Making a bootstrap see the offset charge of a circuit of four Josephson junctions on three islands

Superconducting islands 1, 2 and 3 and the ground, 0, are joined by the junctions 1–0, 1–2, 1–3 and 3–0 (area 2). A junction of the default area, 1, has capacitance C and Josephson energy 0.5, in units of e²/2C. A further capacitance C joins each of 1–0, 2–0 and 3–0. H = 4(n − g)ᵀc⁻¹(n − g) + V, where c is the capacitance matrix in units of C, nⱼ = −i ∂/∂φⱼ counts Cooper pairs, with no cut-off, the offset charges are g = (0.4, 0.75, 0.75), and
  V = −0.5 cos φ₁ − cos φ₃ − 0.5 cos(φ₁ − φ₃) − 0.5 cos(φ₁ − φ₂).
Bound the ground energy E₀.

Bounds, including those on the charging energy, ε and the shift, are rounded outwards (lower ones down, upper ones up). Gaps and percentages come from the printed numbers.

Here c = [4, −1, −1; −1, 2, 0; −1, 0, 4], so the charging energy at g = 0 is (16n₁² + 16n₁n₂ + 8n₁n₃ + 30n₂² + 4n₂n₃ + 14n₃²)/13. With the offsets it is (400n₁² + 400n₁n₂ + 200n₁n₃ + 750n₂² + 100n₂n₃ + 350n₃² − 770n₁ − 1360n₂ − 680n₃ + 919)/325. With uⱼ = exp(iφⱼ), n − g has the same commutators as n, so squares alone can't prove more than the ground energy at g = 0. But charges are integers, which makes each of these products P nonnegative:
  n₁(n₁ − 1), n₂(n₂ − 1), n₃(n₃ − 1), (n₁ + n₂ − 1)(n₁ + n₂ − 2), (n₁ + n₃ − 1)(n₁ + n₃ − 2), (n₂ + n₃ − 1)(n₂ + n₃ − 2), (n₁ − n₃)(n₁ − n₃ + 1), (n₁ − n₂)(n₁ − n₂ + 1), (n₂ − n₃)(n₂ − n₃ − 1), (n₁ + n₂ + n₃ − 1)(n₁ + n₂ + n₃ − 2)

Subtracting
  0.1n₁(n₁ − 1) + 0.7n₂(n₂ − 1)
leaves the charging energy (735n₁² + 800n₁n₂ + 400n₁n₃ + 1045n₂² + 200n₂n₃ + 700n₃² − 1475n₁ − 2265n₂ − 1360n₃ + 1838)/650, which is at least 0.1295 for all real n. Its offset can only raise the energy, so E₀ ≥ 0.1295 + min ε, where ε is the local energy of any exp F under (147n₁² + 160n₁n₂ + 80n₁n₃ + 209n₂² + 40n₂n₃ + 140n₃²)/130 + V. Take
  F = 0.3 cos φ₁ + 0.54 cos φ₃ + 0.22 cos(φ₁ − φ₃) + 0.24 cos(φ₁ − φ₂)
  ∂₁F = −0.3 sin φ₁ − 0.22 sin(φ₁ − φ₃) − 0.24 sin(φ₁ − φ₂)
  ∂₂F = 0.24 sin(φ₁ − φ₂)
  ∂₃F = −0.54 sin φ₃ + 0.22 sin(φ₁ − φ₃)
  ε = (−188406 − 163900 cos φ₁ − 24120 cos φ₂ − 307310 cos φ₃ + 33075 cos 2φ₁ + 32400 cos(φ₁ + φ₃) − 129700 cos(φ₁ − φ₃) − 89800 cos(φ₁ − φ₂) − 12408 cos(φ₂ − φ₃) + 102060 cos 2φ₃ + 35310 cos(2φ₁ − φ₃) + 24120 cos(2φ₁ − φ₂) + 59400 cos(φ₁ − 2φ₃) + 12960 cos(φ₁ − φ₂ + φ₃) − 12960 cos(φ₁ − φ₂ − φ₃) + 25047 cos(2φ₁ − 2φ₃) + 12408 cos(2φ₁ − φ₂ − φ₃) + 28224 cos(2φ₁ − 2φ₂))/650000
A sum of squares proves ε ≥ −1.05, so E₀ ≥ −0.9205. On the charge states (0, 1, 0), (0, 1, 1), (0, 1, 2), (1, 0, 1), (1, 1, 0), (1, 1, 1),
  H = [309/325, −0.5, 0, 0, −0.25, 0; −0.5, 79/325, −0.5, −0.25, −0.25, −0.25; 0, −0.5, 549/325, 0, 0, −0.25; 0, −0.25, 0, 419/325, 0, 0; −0.25, −0.25, 0, 0, 339/325, −0.5; 0, −0.25, −0.25, 0, −0.5, 309/325],
and the vector (0.46, 1, 0.29, 0.15, 0.4, 0.4) gives E₀ ≤ −0.36.

Level L imposes ⟨O†O⟩ ≥ 0 on products of up to L of V's exponentials, or up to L − 1 and one charge, and ⟨O†PO⟩ ≥ 0 on products of up to L − 1. The duals are checked exactly. The gap is the distance to the best upper bound, relative to the shift E₀(g) − E₀(0) ≈ 0.146.

L | free moments | lower bound without P | with P | gap | seconds
1 | 38 | −0.93 | −0.86 | 2.1 | 0.04
2 | 340 | −0.7146 | −0.5763 | 0.19 | 6

A trial state with all |nⱼ| ≤ 9 gives E₀ ≤ −0.548. At g = 0, the last bound without P and a similar trial state put E₀(0) in [−0.7146, −0.6938], so the shift lies in [0.1175, 0.1666]. At level 2 the heaviest term with P is about 0.95 O†PO, with P = n₂(n₂ − 1) and O ≈ 1 − 0.1u₁ + 0.1u₁⁻¹ − 0.1u₁⁻¹u₂, rounded to tenths and without any smaller terms.

kept at level 2 (selected cases) | lower bound | part of the full gain
no P | −0.7146 | 0%
only ⟨P⟩ ≥ 0 | −0.6293 | 61.7%
only single islands' P | −0.5782 | 98.6%
only P = n₁(n₁ − 1) | −0.6717 | 31.0%
only P = n₂(n₂ − 1) | −0.6048 | 79.4%
only P = n₃(n₃ − 1) | −0.7065 | 5.9%
only P = (n₁ + n₂ − 1)(n₁ + n₂ − 2) | −0.7081 | 4.7%
only P = (n₁ + n₃ − 1)(n₁ + n₃ − 2) | −0.7146 | 0%
only P = (n₂ + n₃ − 1)(n₂ + n₃ − 2) | −0.6998 | 10.7%
only P = (n₁ + n₂ + n₃ − 1)(n₁ + n₂ + n₃ − 2) | −0.7146 | 0%
everything | −0.5763 | 100%

The last optimum without P has ⟨n⟩ = g, and its least ⟨P⟩ is ⟨n₂(n₂ − 1)⟩ = −0.16, which no integer charge allows.

As the first offset varies, with the products P shifted to follow it:

g₁ | E₀, from level 2 and a trial state
0 | [−0.590, −0.561]
0.2 | [−0.597, −0.570]
0.6 | [−0.545, −0.520]
0.8 | [−0.556, −0.529]